Bounds on ground-state correlations in the pair-hopping model on the plaquette ladder at n = 1/2

Spin-½ electrons move on an infinite one-dimensional lattice with sites A, B, C and D in each cell. Each cell's bonds, with the far end's cell offset in brackets, are of three types:
  α (in plaquettes): A–B, C–D, with t = 1, W = 0.5
  β (in plaquettes): A–C, B–D, with t = 1, W = 0.5
  γ (between plaquettes): B–A(1), D–C(1), with t = 0.5, W = 0.12
Each site has three bonds.

  H = Σ_bonds [−t T_ij − W P_ij] + Σ_sites U d_i,

with T_ij = Σ_σ (c†_iσ c_jσ + h.c.), n_i = n_i↑ + n_i↓, d_i = n_i↑ n_i↓ and P_ij = c†_i↑ c†_i↓ c_j↓ c_j↑ + h.c. Here U = −2. There are n = 1/2 electrons per site, or 2 per cell, and e is the ground-state energy per site. What can be proved about ⟨d(A0)⟩ and ⟨T(A0,B0)⟩ and about other local means, in any ground state averaged over the translations and point symmetries of H? Sites are named by position, so B1 is site B of cell 1.

Bounds and proved ranges are rounded outwards (lower ends down, upper ends up), and a tiny safety margin can shift even round values. Percentages and ratios come from the printed numbers.

Averaging also over spin rotations changes none of the means bounded here. The state's expectation values (moments) have the given density, and obey four more kinds of constraint. Minimizing and maximizing a mean over all symmetric moments that do so is a semidefinite program, whose dual certifies the range.

Positivity: ⟨O†O⟩ ≥ 0 for every O on one bond, and for all linear combinations of the following. Operators are taken from windows: those of radius 0 to 2, counted in bonds, around the sites B0 A1 hold 2, 6 and 10 sites. The largest supplies c_i; b_i. That of radius 1 supplies S_i; {n_i, n_i²}; c_i c_i; c†_i c_j; c_i c_j; ñ_i c_j; S_i c_j; c†_i c_j c_j; S_i S_j; S_i c_l. Here a pair i, j is a bond; l is two bonds from i; ñ_i = n_i − 1; b_iσ = (2n_i,−σ − 1)c_iσ; S is the spin. Adjoints and all spin components are included. Positivity is also imposed for all O on the sites A0 B0 C0, B0 D0 A1 and A0 B0 A1. These involve 780 moments and give e ≥ −1.3394.

Energy: a ground state lies below every trial state. Uncorrelated sites, filled at random so as to minimize just the on-site terms, have energy −0.5. A BCS state (on-site pair amplitudes up to 0.21) gives e ≤ −1.2295. Matrix-product states of bond dimension 16, 40 and 100 give e ≤ −1.3210, −1.3216 and −1.3217. So the moments' energy is held below −1.3217.

Stationarity: ⟨[H, O]⟩ = 0 for every number-conserving O. A search among O of low degree gave ten independent equations with no new moments, raising the bound to −1.3389.

Stability: the state is a ground state of H − μN for some chemical potential μ, so ⟨O†[H − μN, O]⟩ ≥ 0. This is imposed for linear combinations of one-site operators from the window of radius 1. Since μ is unknown, they have to conserve N. For Hermitian O it is the sum rule ⟨[O, [H, O]]⟩ ≥ 0, and with X_ij = Σ_σ (c†_iσ c_jσ + h.c.) n_i,−σ:
  O = n(A1) gives ⟨T(A1,B1)⟩ + 2⟨P(A1,B1)⟩ + ⟨T(A1,C1)⟩ + 2⟨P(A1,C1)⟩ + 0.5⟨T(B0,A1)⟩ + 0.48⟨P(B0,A1)⟩ ≥ 0;
  O = d(A1) gives 0.5⟨P(A1,B1)⟩ + ⟨X(A1,B1)⟩ + 0.5⟨P(A1,C1)⟩ + ⟨X(A1,C1)⟩ + 0.12⟨P(B0,A1)⟩ + 0.5⟨X(B0,A1)⟩ ≥ 0;
  O = Sᶻ(A1) gives 0.25⟨T(A1,B1)⟩ + 0.25⟨T(A1,C1)⟩ + 0.125⟨T(B0,A1)⟩ ≥ 0.

The table has the proved ranges as constraints are added, and then as some are weakened again.
constraints | ⟨d(A0)⟩ | ⟨T(A0,B0)⟩ | seconds
single bonds and energy | 0.0229 to 0.2354 | 0.172 to 1.001 | 0.1
positivity and energy | 0.1111 to 0.1729 | 0.640 to 0.932 | 4
+ stationarity | 0.1258 to 0.1520 | 0.727 to 0.877 | 4
+ stability | 0.1258 to 0.1520 | 0.727 to 0.877 | 4
all four, with the mean-field ceiling −1.2295 | 0.0931 to 0.1767 | 0.442 to 0.920 | 4
no energy ceiling | 0.0000 to 0.2501 | −0.001 to 0.991 | 3
no energy ceiling and no stability | 0.0000 to 0.2501 | −0.993 to 0.991 | 3
For ⟨d(A0)⟩, stationarity narrows the range by 58%. With no ceiling it is 9.5 times as wide. For ⟨T(A0,B0)⟩, stationarity narrows the range by 49%. With no ceiling it is 6.6 times as wide, and there stability cuts 50% of the range.

With all constraints, the proved ranges are these, beside uncertified values.
mean | bonds apart | proved range | best trial state | mean field
⟨d(A0)⟩ | 0 | 0.1258 to 0.1520 | 0.1381 | 0.1081
⟨T(A0,B0)⟩ | 1 | 0.727 to 0.877 | 0.849 | 0.828
⟨T(B0,D0)⟩ | 1 | 0.747 to 0.901 | 0.872 | 0.860
⟨T(B0,A1)⟩ | 1 | 0.134 to 0.445 | 0.192 | 0.291
⟨S(B0)·S(A1)⟩ | 1 | −0.030 to 0.008 | −0.004 | −0.008
⟨S(B0)·S(D0)⟩ | 1 | −0.071 to −0.048 | −0.062 | −0.073
⟨S(A0)·S(B0)⟩ | 1 | −0.071 to −0.044 | −0.060 | −0.069
⟨S(A0)·S(A1)⟩ | 2 | −0.032 to 0.020 | −0.001 | −0.001
⟨S(B0)·S(C1)⟩ | 2 | −0.026 to 0.014 | −0.002 | −0.005
⟨n(B0) n(D0)⟩ | 1 | 0.071 to 0.154 | 0.085 | 0.163
⟨n(A0) n(B0)⟩ | 1 | 0.072 to 0.169 | 0.097 | 0.170
⟨n(B0) n(A1)⟩ | 1 | 0.087 to 0.381 | 0.241 | 0.240
⟨n(B0) n(C1)⟩ | 2 | 0.054 to 0.446 | 0.244 | 0.244
⟨P(B0,D0)⟩ | 1 | 0.224 to 0.300 | 0.275 | 0.184
⟨P(B0,A1)⟩ | 1 | −0.066 to 0.234 | 0.032 | 0.102
⟨P(A0,B0)⟩ | 1 | 0.204 to 0.298 | 0.266 | 0.177

The sign of the spin correlation is antiferromagnetic for ⟨S(B0)·S(D0)⟩ and ⟨S(A0)·S(B0)⟩, and left open for ⟨S(B0)·S(A1)⟩, ⟨S(A0)·S(A1)⟩ and ⟨S(B0)·S(C1)⟩. The ranges prove, for instance, ⟨T(A0,B0)⟩ > ⟨T(B0,A1)⟩, ⟨T(B0,D0)⟩ > ⟨T(B0,A1)⟩, ⟨S(B0)·S(A1)⟩ > ⟨S(B0)·S(D0)⟩ and ⟨S(B0)·S(A1)⟩ > ⟨S(A0)·S(B0)⟩. They exclude the mean-field value of ⟨d(A0)⟩, ⟨S(B0)·S(D0)⟩, ⟨n(B0) n(D0)⟩, ⟨n(A0) n(B0)⟩, ⟨P(B0,D0)⟩ and ⟨P(A0,B0)⟩. The energy itself is known to 2.1% of the 0.8217 gained over the uncorrelated sites: −1.3389 ≤ e ≤ −1.3217.